Ground-state bootstrap of a double well coupled to two harmonic modes

On the whole of ℝ³, with ħ = 1, H = ½(p_x² + p_y² + p_z²) + V and
  V = (x² − 1)² + 3(y − x²/2)² + 0.5(z − x)².
Bound the ground energy E₀ on both sides.

Bounds, including derived ones, are rounded outwards (lower ones down, upper ones up). Widths and growth factors come from the printed numbers, and keep two significant digits.

Expanded, V = 1.75x⁴ − 3x²y − 1.5x² − xz + 3y² + 0.5z² + 1. The ground state is invariant under (x, z) → (−x, −z). The partial derivatives of V are
  V_x = 7x³ − 6xy − 3x − z
  V_y = −3x² + 6y
  V_z = −x + z
Stationarity, ⟨[H, O]⟩ = 0, gives
  O = xp_x: ⟨p_x²⟩ = 7⟨x⁴⟩ − 6⟨x²y⟩ − 3⟨x²⟩ − ⟨xz⟩
  O = yp_y: ⟨p_y²⟩ = −3⟨x²y⟩ + 6⟨y²⟩
  O = zp_z: ⟨p_z²⟩ = −⟨xz⟩ + ⟨z²⟩
  O = p_y: −3⟨x²⟩ + 6⟨y⟩ = 0
  O = xp_z − zp_x: −7⟨x³z⟩ + 6⟨xyz⟩ − ⟨x²⟩ + 4⟨xz⟩ + ⟨z²⟩ = 0
So E₀ = ⟨ε⟩, with ε = 5.25x⁴ − 7.5x²y − 3x² − 2xz + 6y² + z² + 1.

Every state has ⟨O†O⟩ ≥ 0, and the ground state also has ⟨O†[H, O]⟩ ≥ 0, as O cannot lower its energy. For O = ∂_x + W, with a polynomial W, these are ⟨P⟩ ≥ 0 and ⟨N⟩ ≥ 0, where
  P = xV_x + W² − W_x, N = ½V_xx − 2WV_x + 0.5|∇W|², and likewise in the other variables.

From below:
  O = ∂_x + 0.9x − 0.58z: P₁ = 7x⁴ − 6x²y − 2.19x² − 2.044xz + 0.3364z² − 0.9
  O = ∂_y + 2.4y − 1.2x²: P₂ = 1.44x⁴ − 8.76x²y + 11.76y² − 2.4
  O = ∂_z − 0.58x + 0.81z: P₃ = 0.3364x² − 1.9396xz + 1.6561z² − 0.81
  ε − 0.5P₁ − 0.5P₂ − 0.5P₃ = 1.03x⁴ − 0.12x²y − 2.0732x² − 0.0082xz + 0.12y² + 0.00375z² + 3.055
This equals 1.94 + Σ vᵀGv, where the positive pivots of G's Gaussian elimination show that it is a sum of squares:
  v = (y, x², 1), G = [0.12, −0.06, 0; −0.06, 1.03, −1.0406; 0, −1.0406, 1.115], pivots ≈ 0.12, 1.0, 0.032
  v = (z, x), G = [0.00375, −0.0041; −0.0041, 0.008], pivots ≈ 0.0038, 0.0035
Hence E₀ ≥ 1.94.

Give weight 1 to x and weight 2 to y, z and each momentum. Both conditions, for all O up to a total weight, and stationarity, for products of two such O, form a semidefinite program in the moments. Its least and greatest ⟨H⟩ bound E₀, and its duals are checked exactly. The width between the bounds is relative to the zero-point energy, E₀ − min V ≈ 2.85.

constraints | free moments | lower | upper | width | seconds
⟨V⟩ with position moments only | 7 | 0 | none | — | 0.01
weight 2, without ⟨O†[H, O]⟩ ≥ 0 | 6 | 2.00 | none | — | 0.02
weight 2 (8 operators) | 6 | 2.00 | 3.21 | 0.42 | 0.04
weight 3 (14 operators) | 15 | 2.814 | 3.06 | 0.086 | 0.06
weight 4 (35 operators) | 33 | 2.85105 | 2.85164 | 2.1×10⁻⁴ | 0.3
weight 5 (56 operators) | 71 | 2.8512163 | 2.851237 | 7.3×10⁻⁶ | 1
weight 6 (112 operators) | 117 | 2.85122378 | 2.85122383 | 1.8×10⁻⁸ | 12

Trial states give E₀ ≤ 3.03 (Hartree product) and E₀ ≤ 2.8512251 (24 oscillator states a variable). The bootstrap's upper bound passes the first at weight 4.

With constraints left out at weight 4, each bound's distance from the opposite end of the best interval, [2.85122378, 2.85122383], grows by the factor in brackets:

restriction | lower | upper
no product of two momenta | 2.8492 (×12) | 2.876 (×60)
⟨O†O⟩ only without momenta | 2.30 (×3200) | 2.917 (×160)
⟨O†[H, O]⟩ ≥ 0 only to weight 3, stationarity kept | 2.835 (×93) | 3.06 (×500)
⟨O†O⟩ only to weight 3 | 2.8486 (×15) | 2.871 (×48)
no O of weight 4 acts on z | 2.8500 (×7.0) | 2.865 (×33)

The same constraints bound other means. The further columns are uncertified.

mean of | certified at weight 4 | a loose optimum at weight 2, without ⟨O†[H, O]⟩ ≥ 0 | Hartree product state
y | [0.24281, 0.24340] | 0.52 | 0.19
x² | [0.4856, 0.4868] | 1.04 | 0.37
y² | [0.28872, 0.28897] | 0.47 | 0.24
z² | [0.7084, 0.7097] | 1.15 | 0.50
x²y² | [0.18812, 0.18868] | not fixed | 0.088
y²z² | [0.22510, 0.22570] | not fixed | 0.12
xz | [0.2641, 0.2654] | 0.75 | 0 within 10⁻⁴
x⁴ | [0.5322, 0.5337] | 1.08 | 0.33
p_x² | [0.8856, 0.8880] | 0.45 | 0.78

The covariance of x² and y² is in [0.0474, 0.0485], so they are correlated. The variance of z is at least 0.708, so the dipole sum rule makes its polarizability at least 4 × 0.708² ≥ 2.005. The harmonic approximation min V + ½Σω, with min V ≈ 0 and ω ≈ 0.93, 1.76, 4.25, gives 3.47, which is provably too high.